Casimir inequalities for a spin-(½, 2, 3/2, ½) Heisenberg strip with four sites, one square and one pentagon per cell

Each cell n ∈ ℤ has spins aₙ, bₙ, cₙ and dₙ of lengths ½, 2, 3/2 and ½ (ħ = 1), and

H = Σₙ [2 (aₙ·cₙ + cₙ·bₙ₊₁ + aₙ·dₙ + dₙ·bₙ₊₁ + cₙ·cₙ₊₁) + 3 bₙ·aₙ₊₁].

Bound the ground-state energy per cell, e, in exact rationals by adding angular momenta.

Bounds and percentage ranges are rounded outwards (lower ends down, upper ends up), but a fraction's decimal after ≈ is rounded to the nearest. The gap and percentages come from the printed bounds.

Averaged over n, let x = ⟨aₙ·cₙ⟩, y = ⟨cₙ·bₙ₊₁⟩, z = ⟨aₙ·dₙ⟩, u = ⟨dₙ·bₙ₊₁⟩, v = ⟨bₙ·aₙ₊₁⟩ and w = ⟨cₙ·cₙ₊₁⟩, so that e = 2x + 2y + 2z + 2u + 3v + 2w. A block here is two groups of spins, with one coupling inside each and one between them. The pairs in a group of total length A add up to [A(A + 1) − Σs(s + 1)]/2, and groups of lengths A ≥ B have a scalar product in [−B(A + 1), AB]. A block's lowest level is a linear inequality on the means, and a linear program combines these.

Single bonds give x ≥ −5/4, y ≥ −9/2, z ≥ −3/4, u ≥ −3/2, v ≥ −3/2 and w ≥ −15/4, so e ≥ −5/2 − 9 − 3/2 − 3 − 9/2 − 15/2 = −28.

Blocks of three spins:
- a₂·(b₁ + c₂) ≥ −½×(7/2 + 1), so x + v ≥ −9/4 (the last optimum had −11/4).
- c₁·(b₂ + c₂) ≥ −3/2×(7/2 + 1), so y + w ≥ −27/4 (was −33/4).
- d₁·(a₁ + b₂) ≥ −½×(5/2 + 1), so z + u ≥ −7/4 (was −9/4).
Then e = 2(x + v) + 2(y + w) + 2(z + u) + v ≥ −9/2 − 27/2 − 7/2 − 3/2 = −23. An optimal point is x = −3/4, y = −9/2, z = −1/4, u = −3/2, v = −3/2, w = −9/4.

Blocks of four spins:
- a₂·(b₁ + c₂ + d₂) ≥ −½×(4 + 1), so x + z + v ≥ −5/2.
- b₂·(c₁ + d₁ + a₃) ≥ −2×(5/2 + 1), so y + u + v ≥ −7 (was −15/2).
- c₂·(c₁ + b₃ + c₃) ≥ −3/2×(5 + 1), so y + 2w ≥ −9.
Then e = (x + z + v) + (x + v) + (y + u + v) + (y + 2w) + (z + u) ≥ −5/2 − 9/4 − 7 − 9 − 7/4 = −45/2 = −22.5. An optimal point is x = −3/4, y = −4, z = −1/4, u = −3/2, v = −3/2, w = −5/2. Such blocks of five or six gain nothing in x, y, z, u, v and w alone.

All two-group blocks of up to six among nine consecutive spins (ordered a₁, b₁, c₁, d₁, a₂, …), with 32 unknowns, give e ≥ −20.6073 from 30 inequalities, a separate certificate that is not printed.

From above, take products of blocks in which two groups at full length are coupled to their least total spin. The projection theorem gives the moments, and a bond between blocks has their product. Periods of 1 and 2 cells were searched.
- Single spins, repeated every two cells: point a₁, b₁, c₁, d₁ up and a₂, b₂, c₂, d₂ down. Then x = 3/4, y = −3, z = 1/4, u = −1, v = −1 and w = −9/4, so e ≤ −27/2 = −13.5.
- Pairs, repeated every two cells: couple b₁ with a₂ to total spin 3/2, pointing down, so that ⟨b₁·a₂⟩ = −3/2, ⟨bᶻ₁⟩ = −9/5 and ⟨aᶻ₂⟩ = 3/10; likewise b₂ with a₃, pointing up; point c₂, d₂ up and c₁, d₁ down. Then x = 9/20, y = −27/10, z = 3/20, u = −9/10, v = −3/2 and w = −9/4, so e ≤ −15.
- Up to five spins, repeated every two cells: couple c₁ + d₁ + a₃ (spin 5/2) with b₂ to total spin ½, pointing up, so that, for example, ⟨c₁·b₂⟩ = −21/5, ⟨d₁·b₂⟩ = −7/5, ⟨cᶻ₁⟩ = 7/10, ⟨dᶻ₁⟩ = 7/30 and ⟨bᶻ₂⟩ = −2/3; likewise c₂ + d₂ + a₄ with b₃, pointing down. Then x = 49/300, y = −21/5, z = 49/900, u = −7/5, v = −7/5 and w = −49/100, so e ≤ −287/18 ≈ −15.9444.

Numerically, locally translation-invariant density matrices on 8 spins certify e ≥ −19.816 (3 s for the best cluster tried), and a matrix-product state of bond dimension 32 certifies e ≤ −18.730 (2 s). The gap between the rational bounds −20.6073 (from all two-group blocks) and −287/18 is 4.66, about 25% of |e| ≈ 18.730. By the numerical bounds, the rational lower bound's own error is 16 to 41% of that gap.

The matrix-product state has x = −0.1663, y = −3.5901, z = −0.0860, u = −1.4511, v = −1.3984 and w = −1.9742 (uncertified). Its excess over −45/2, which includes its own error, is the sum of each inequality's slack times its multiplier:

inequality | slack | multiplier | product
x + z + v ≥ −5/2 | 0.8493 | 1 | 0.8493
x + v ≥ −9/4 | 0.6853 | 1 | 0.6853
y + u + v ≥ −7 | 0.5604 | 1 | 0.5604
y + 2w ≥ −9 | 1.4615 | 1 | 1.4615
z + u ≥ −7/4 | 0.2129 | 1 | 0.2129

These products, from the rounded means, add up to 3.7694.

With coupling J on the x, y, z, u and w bonds, e = Jx + Jy + Jz + Ju + 3v + Jw. Keep to coupled pairs. Other blocks then matter too:
- c₂·(c₁ + a₂ + b₃ + c₃) ≥ −3/2×(11/2 + 1), so x + y + 2w ≥ −39/4.
- c₁·(a₁ + b₂) ≥ −3/2×(5/2 + 1), so x + y ≥ −21/4.

J | optimal x, y, z, u, v, w | e ≥
0 to 3 | −3/4, −4, −1/4, −3/2, −3/2, −5/2 | −9/2 − 9J
3 to 12 | −3/4, −9/2, −1/2, −5/4, −5/4, −9/4 | −15/4 − (37/4)J